A moment hierarchy for spins 3/2 on a ring of 19 with second-neighbour bonds

All 19 sites have spin s = 3/2. H = Σ J Sᵢ·Sⱼ over 38 bonds:
J = 1 on the path 1–2–…–19, 1–3, 1–18, 1–19, 2–4, 2–19, 3–5, 4–6, 5–7, 6–8, 7–9, 8–10, 9–11, 10–12, 11–13, 12–14, 13–15, 14–16, 15–17, 16–18, 17–19
It has 2.7×10¹¹ states and 38 site symmetries. Enclose its ground-state energy E₀.

Bounds are rounded outwards (lower ones down, upper ones up), and μ is rounded up. Gaps and percentages come from the printed bounds.

Luttinger–Tisza. The matrix J has det(x − J) = (x − 4)(x⁹ + 2x⁸ − 13x⁷ − 37x⁶ + 13x⁵ + 119x⁴ + 107x³ + 12x² − 12x − 1)². Its lowest eigenvalue is about −2.1580 (2-fold), so J + μ ⪰ 0 for μ = 2.158. Then H + ½Σ μSᵢ² is a sum of squares, and E₀ ≥ −½Σ μ s(s+1) = −½(19×2.158×3.75) ≥ −76.879. With s² instead, unentangled states have ⟨H⟩ ≥ −46.128.

Or split H into solvable pieces and their symmetry images, and add up the minima. S(A) sums the spins on the sites A:
  0.25 S₁·S(3,18) ≥ −0.25×(3/2)×(3 + 1) = −1.5 [19 images]
  0.25 S(1,2,3)² ≥ 0.25×(1/2)×(3/2) = 0.1875 [19 images]
Pairs in several pieces get their full J: 2×0.5 = 1 on 1–2; 0.5 + 2×0.25 = 1 on 1–3 (and pairs equivalent by symmetry). Subtract the squares' s(s+1) terms, 14.25×3.75 = 53.4375. So E₀ ≥ −19×1.5 + 19×0.1875 − 53.4375 = −78.375. Luttinger–Tisza's optimum would make 0.25 S(1,2,3)² ≈ 0.04, below its minimum.

Matrix-product states of spin 1/2 keeping 10, 30, 100 and 300 multiplets (40 s) certify E₀ ≤ −55.186, −57.064, −57.871 and −57.991. From below, minimize ⟨H⟩ over moments that obey ⟨O†O⟩ ≥ 0 for O in a growing span of operators, and two commutator conditions that any ground state meets. Quadratics are Sᵢ·Sⱼ, Sᵢ×Sⱼ and the symmetric traceless tensors SᵢᵃSⱼᵇ (also with i = j). Gaps are relative to the best trial energy, −57.991:
  the identity and the 19 spins, which is Luttinger–Tisza with the best μ (9 moments, <0.1 s): E₀ ≥ −76.878, gap 33%
  + quadratics on the 38 bonds (107 moments, 0.2 s): E₀ ≥ −61.027, gap 5.2%
  + quadratics on 76 pairs within distance 2 (261 moments, 0.3 s): E₀ ≥ −60.612, gap 4.5%
  + quadratics on all 171 pairs (459 moments, 2 s): E₀ ≥ −60.379, gap 4.1%
  + ⟨[H, Sᵢ·Sⱼ×Sₖ]⟩ = 0 (459 moments, 1 s): E₀ ≥ −60.329, gap 4.0%
  + ⟨[O†, [H, O]]⟩ ≥ 0 (459 moments, 4 s): E₀ ≥ −60.015, gap 3.5%
  + Sᵢ(Sⱼ·Sₖ) and Sᵢ·Sⱼ×Sₖ on connected sites (1797 moments, 16 s): E₀ ≥ −59.060, gap 1.8%
So −3.1085 ≤ E₀/19 ≤ −3.0521. Entanglement gains at least −46.128 + 57.991 = 11.863, and the enclosure's width, 1.069, is 9.0% of that.

The quadratics gain 16.499 in reaching −60.379. That bound falls to −62.230 (11% of the gain lost) without Sᵢ·Sⱼ, falls to −71.427 (67% of the gain lost) without Sᵢ×Sⱼ and falls to −60.398 (under 1% of the gain lost) without the tensors.

Uncertified mean ⟨Sᵢ·Sⱼ⟩ in the last relaxation (trial state in brackets), for 152 of the 171 pairs:
  distance 1: −0.60 (−0.43) on 19 pairs like 1–2, −2.50 (−2.63) on 19 pairs like 1–3
  distance 2: 1.08 (0.76) on 19 pairs like 1–4, 1.18 (1.54) on 19 pairs like 1–5
  distance 3: −1.11 (−0.85) on 19 pairs like 1–6, −0.55 (−1.14) on 19 pairs like 1–7
  distance 4: 0.78 (0.82) on 19 pairs like 1–8
  distance 5: −0.43 (−0.83) on 19 pairs like 1–10
The pieces' gap of 35% arises as the trial state's unrounded correlations give 0.25 S₁·S(3,18) ≈ −1.31 against −1.5 and 0.25 S(1,2,3)² ≈ 1.07 against 0.1875.

With ⟨H⟩ at most the trial energy, quadratics and commutators certify that in any ground state ⟨Sᵢ·Sⱼ⟩, averaged over the 19 pairs like 1–2, is in [−1.27, −0.24], out of [−3.75, 2.25]. Likewise S(S+1) ≤ 12.4, so the total spin is at most 5/2.